Building a superpotential for a sum of two powers in two dimensions, one function at a time

In the continuum in two dimensions, H = −∇² + V(r) (ħ = 1, mass ½), with V(r) = r^(3/2) − 4/r. Bound the lowest level E with m = 0 and with |m| = 2 by factorizing H. Errors are relative to the kinetic energy.

Bounds are rounded outwards (lower ones down, upper ones up). Errors come from the printed numbers, unless stated otherwise.

For m = 0 and any φ(r), let A = d/dr − 1/(2r) + φ. On reduced radial functions H = A†A + L, where L = V + φ′ + φ/r − φ², so E ≥ inf L (Barta), as A†A ≥ 0. If the solution of Au = 0 has a finite norm and energy, it gives the upper bound ⟨L⟩. Maximizing inf L is a convex problem. Of 33 candidate terms, each step adds the one that does best and can be rounded and proved in interval arithmetic, with near ties going to the shorter formula. A few of the others, picked by rank, are compared with it, using unrounded and uncertified optima. The tables give each step's bounds, L at a few radii, and the time to round and prove the lower bound. Errors are measured from the middle of the node count's interval.

1. Alone, a constant leaves an error of 0.65%. Using 1/(1 + r) instead would make it 37 times as large, and using e^(−r) instead would make it 41 times as large. With φ = 4.01, L = 0.01/r − 16.0801 + r^(3/2) ≥ −15.96, tightest at r ≈ 0.13. Here u = √r exp(−4.01r).
2. Adding √(1 + r) removes 75% of the error. That gain would be 99.5% as large with r/√(1 + r²), 80% with r e^(−r) and under 1% with 1/√r. With φ = 3.8 + 0.2√(1 + r), L = −0.2/r − 14.48 − 0.04r + r^(3/2) + 0.2√(1 + r)/r − 1.52√(1 + r) + 0.1/√(1 + r) ≥ −15.881, tightest at r ≈ 0.26. Here u = √r exp(−3.8r − 2(1 + r)^(3/2)/15).
3. Adding r e^(−r) removes 97% of the error. That gain would be 99% as large with e^(−2r), 73% with r e^(−4r²) and under 1% with 1/r. With φ = 3.508 + 0.492√(1 + r) − 0.1698r e^(−r), L = −0.492/r − 12.548128 − 0.242064r + r^(3/2) + 0.492√(1 + r)/r − 3.451872√(1 + r) + 0.246/√(1 + r) + 0.1670832r√(1 + r)e^(−r) − 0.3396e^(−r) + 1.3611168r e^(−r) − 0.02883204r²e^(−2r) ≥ −15.85518, tightest at r ≈ 0.15.
4. Adding r/(0.25 + r²) removes 51% of the error. That gain would be 88% as large with r/√(0.0025 + r²). With φ = 3.493 + 0.507√(1 + r) − 0.189r e^(−r) + 0.00245r/(0.25 + r²), φ′ = 0.2535/√(1 + r) + 0.189(r − 1)e^(−r) − 0.0098(1 + 2r)(2r − 1)/(1 + 4r²)² and L ≥ −15.8548, tightest at r ≈ 0.090 and 0.43.

A validated node count gives −15.8544391 < E < −15.8544390, with a kinetic energy near 16.2.
step | lower | error | upper | error | L(0.01) | L(0.085) | L(0.21) | L(0.42) | L(0.9) | time
1 | −15.96 | 0.65% | −15.85357 | 0.0054% | −15.08 | −15.94 | −15.94 | −15.78 | −15.22 | 8 ms
2 | −15.881 | 0.16% | −15.854339 | 0.00062% | −15.808 | −15.848 | −15.878 | −15.861 | −15.601 | 30 ms
3 | −15.85518 | 0.0046% | −15.85443858 | 2.9×10⁻⁶% | −15.84956 | −15.85460 | −15.85500 | −15.85483 | −15.84453 | 0.1 s
4 | −15.8548 | 0.0022% | −15.85443873 | 2.0×10⁻⁶% | −15.85272 | −15.85479 | −15.85458 | −15.85480 | −15.84630 | 0.1 s

Refitting without one term multiplies the final unrounded error by over 500000 (a constant), 49 (√(1 + r)), 15 (r e^(−r)) and 2.0 (r/(0.25 + r²)).

For |m| = 2, L = V + φ′ + 5φ/r − φ².

1. Alone, √(0.5 + r) leaves an error of 5.0%. Using a constant instead would make it 3.7 times as large, and using 1/(5 + r) instead would make it 5.4 times as large. With φ = 1.16√(0.5 + r), L = −4/r − 0.6728 − 1.3456r + r^(3/2) + 5.8√(0.5 + r)/r + 0.58/√(0.5 + r) ≥ 2.35, tightest at r ≈ 1.6. Here u = r^(5/2) exp(−58(0.5 + r)^(3/2)/75).
2. Adding r e^(−r) removes 89% of the error. That gain would be 96% as large with r/√(0.25 + r²). With φ = 1.32√(0.5 + r) − 0.702r e^(−r), L = −4/r − 0.8712 − 1.7424r + r^(3/2) + 6.6√(0.5 + r)/r + 0.66/√(0.5 + r) + 1.85328r√(0.5 + r)e^(−r) − 4.212e^(−r) + 0.702r e^(−r) − 0.492804r²e^(−2r) ≥ 2.484, tightest at r ≈ 0.94 and 2.0. Here u = r^(5/2) exp(−0.88(0.5 + r)^(3/2) − 0.702e^(−r) − 0.702r e^(−r)).
3. Adding r e^(−4r²) removes 24% of the error. That gain would be 84% as large with r/(1 + r²). With φ = 1.32√(0.5 + r) − 0.71r e^(−r) − 0.11r e^(−4r²), φ′ = 0.66/√(0.5 + r) + 0.71(r − 1)e^(−r) + 0.11(8r² − 1)e^(−4r²) and L ≥ 2.488, tightest at r ≈ 0.98 and 2.0.

A validated node count gives 2.500396 < E < 2.500397, with a kinetic energy near 3.03.
step | lower | error | upper | error | L(0.5) | L(1.1) | L(1.6) | L(2.2) | L(3) | time
1 | 2.35 | 5.0% | 2.5102 | 0.32% | 3.19 | 2.49 | 2.35 | 2.50 | 3.08 | 20 ms
2 | 2.484 | 0.54% | 2.50084 | 0.015% | 2.646 | 2.488 | 2.490 | 2.489 | 2.635 | 40 ms
3 | 2.488 | 0.41% | 2.50086 | 0.015% | 2.507 | 2.489 | 2.492 | 2.494 | 2.639 | 70 ms

At step 2 the dual optimum (uncertified), the lowest-energy distribution that these terms can't rule out, puts probabilities 0.32 and 0.68 at r ≈ 0.93 and 2.0. Its ⟨r⟩ ≈ 1.66 and ⟨V⟩ ≈ −0.526 compare with the true 1.65 and −0.532.

These factorizations alone put the excitation energy between 18.342 and 18.356.